Three protons in the 0h11/2 shell with an attraction in J = 10 pairs alone: bounds on the lowest I = 11/2 level

Three protons occupy one j = 11/2 orbit, a finite basis of 12 states. In MeV,
H = −n₁₀,
where n_J counts the pairs of angular momentum J = 0, 2, …, 10. The lowest level thus has as many J = 10 pairs as its quantum numbers permit. Bound E, the lowest of the two levels with total spin I = 11/2.

After allowing for any numerical error, bounds are rounded outwards (lower ones down, upper ones up). Gaps and percentages come from the printed numbers.

⟨H⟩ depends only on the mean n_J ≥ 0, so minimizing it under any conditions that every state obeys bounds E from below. There are 3·2/2 = 3 pairs, so E ≥ 3·(−1) = −3. Written as a sum over pairs, I² fixes X = 6 n₂ + 20 n₄ + 42 n₆ + 72 n₈ + 110 n₁₀ at I(I + 1) + 3·1·j(j + 1) = 143/4 + 429/4 = 143. These sum rules give −1.300, at n₀ = 17/10 and n₁₀ = 13/10.

The square of the rank-k multipole operator (k = 2, …, 11) can't be negative. Recoupled into pairs, it is G_k = 3 + 2 Σ R_k(J) n_J ≥ 0, with R_k(J) = −12{11/2 11/2 J; 11/2 11/2 k} (a 6j symbol). With v particles unpaired (the seniority), the quasi-spin Casimir gives n₀ = (3 − v)(11 − v)/24. The levels divide into 1 with v = 1 and 1 with v = 3, so n₀ ≤ 5/6.

Of these 11 inequalities the minimum violates six. Each step imposes the violated one that raises the bound most. Only the closest runners-up are named, and bounds come from the unrounded minima.
1. G₃ = 3 − (6006 n₀ + 3198 n₂ − 1058 n₄ − 2730 n₆ + 294 n₈ + 2574 n₁₀)/3003 is −53/35 there. Imposing G₃ ≥ 0 gives E ≥ −1.206, at n₀ = 5/84, n₂ ≈ 1.735 and n₁₀ ≈ 1.205. In its place, n₀ ≤ 5/6 would give −1.250, G₅ (which was −1.3) would give −1.265 and G₁₁ (which was −0.40) would give −1.269.
Now all 11 hold. The linear program's multipliers give a certificate, in which no term after the first is negative in this sector. Using Σ n_J = 3,
H = −135/112 + (41/858) n₄ + (5/22) n₆ + (53/91) n₈ + (1/16) G₃ − (3/308) (X − 143) ≥ −135/112.
Leaving out one group at a time, the linear program falls to −1.250 without the odd-rank G_k, and can spare seniority or the even-rank G_k.

Trial states in this sector bound E from above. The one of seniority 1, with n_J ≈ 0.83, 0.17, 0.30, 0.43, 0.57, 0.70, gives E ≤ −0.699. One of greatest G₂, with n_J ≈ 0.67, 0.03, 1.01, 0.26, 0.04, 0.99, gives E ≤ −0.986. The best I = 11/2 vector in 10 determinants (10 ms), with n_J ≈ 0.58, 0.01, 1.20, 0.21, 0.002, 1.00, gives E ≤ −1.001. The best vector's excess of 0.205 MeV over −1.206 comes from the certificate's terms (multiplier times value in the unrounded state), led by (1/16)·1.58 for G₃ (48%), (41/858)·1.20 for n₄ (28%) and (5/22)·0.207 for n₆ (23%).

For O of the form a†a†a† (T1) or a†a†a (T2), the three-body terms of O†O + OO† ≥ 0 cancel, which leaves 28 matrix conditions on the n_J, of size ≤ 6. Step 1 violates six, above all T2 at rank 5/2. That one implies −58 n₀ − 36 n₂ + 201 n₄ + 136 n₆ + 80 n₈ − 7 n₁₀ ≥ 0, where step 1 has −74, and this cut alone gives −1.188. With all 28, a minimum (uncertified) has n_J ≈ 0.24, 1.15, 0.45, 0.00, 0.00, 1.15.
conditions | E ≥ | gap | time
sum rules | −1.300 | 30% | <1 ms
linear program | −1.206 | 21% | <1 ms
+ T1 | −1.206 | 21% | 20 ms
+ T2 | −1.155 | 15% | 30 ms
Gaps to the upper bound are shares of the 1 MeV spread of the pair energies. So −1.155 ≤ E ≤ −1.001 MeV, with the lower bound from the T2 row, whose own certificate isn't printed.

Nearby spins have these numbers of levels, two lower bounds and upper bound.
I | levels | linear program | + T1, T2 | E ≤
3/2 | 1 | −0.90 | −0.79 | 0.01
5/2 | 1 | −0.95 | −0.87 | 0.01
7/2 | 1 | −1.01 | −0.95 | 0.01
9/2 | 2 | −1.10 | −1.04 | −0.99
11/2 | 2 | −1.21 | −1.16 | −1.00
13/2 | 1 | −1.33 | −1.28 | −0.99
15/2 | 2 | −1.48 | −1.43 | −1.02
17/2 | 1 | −1.64 | −1.59 | −0.93
A further trial vector, of unrestricted spin, puts the ground state at or below −2.28. Run on all 12 possible spins, listed or not, the linear program proves that it has I = 27/2, the least bound among the rest being −2.25 at I = 23/2.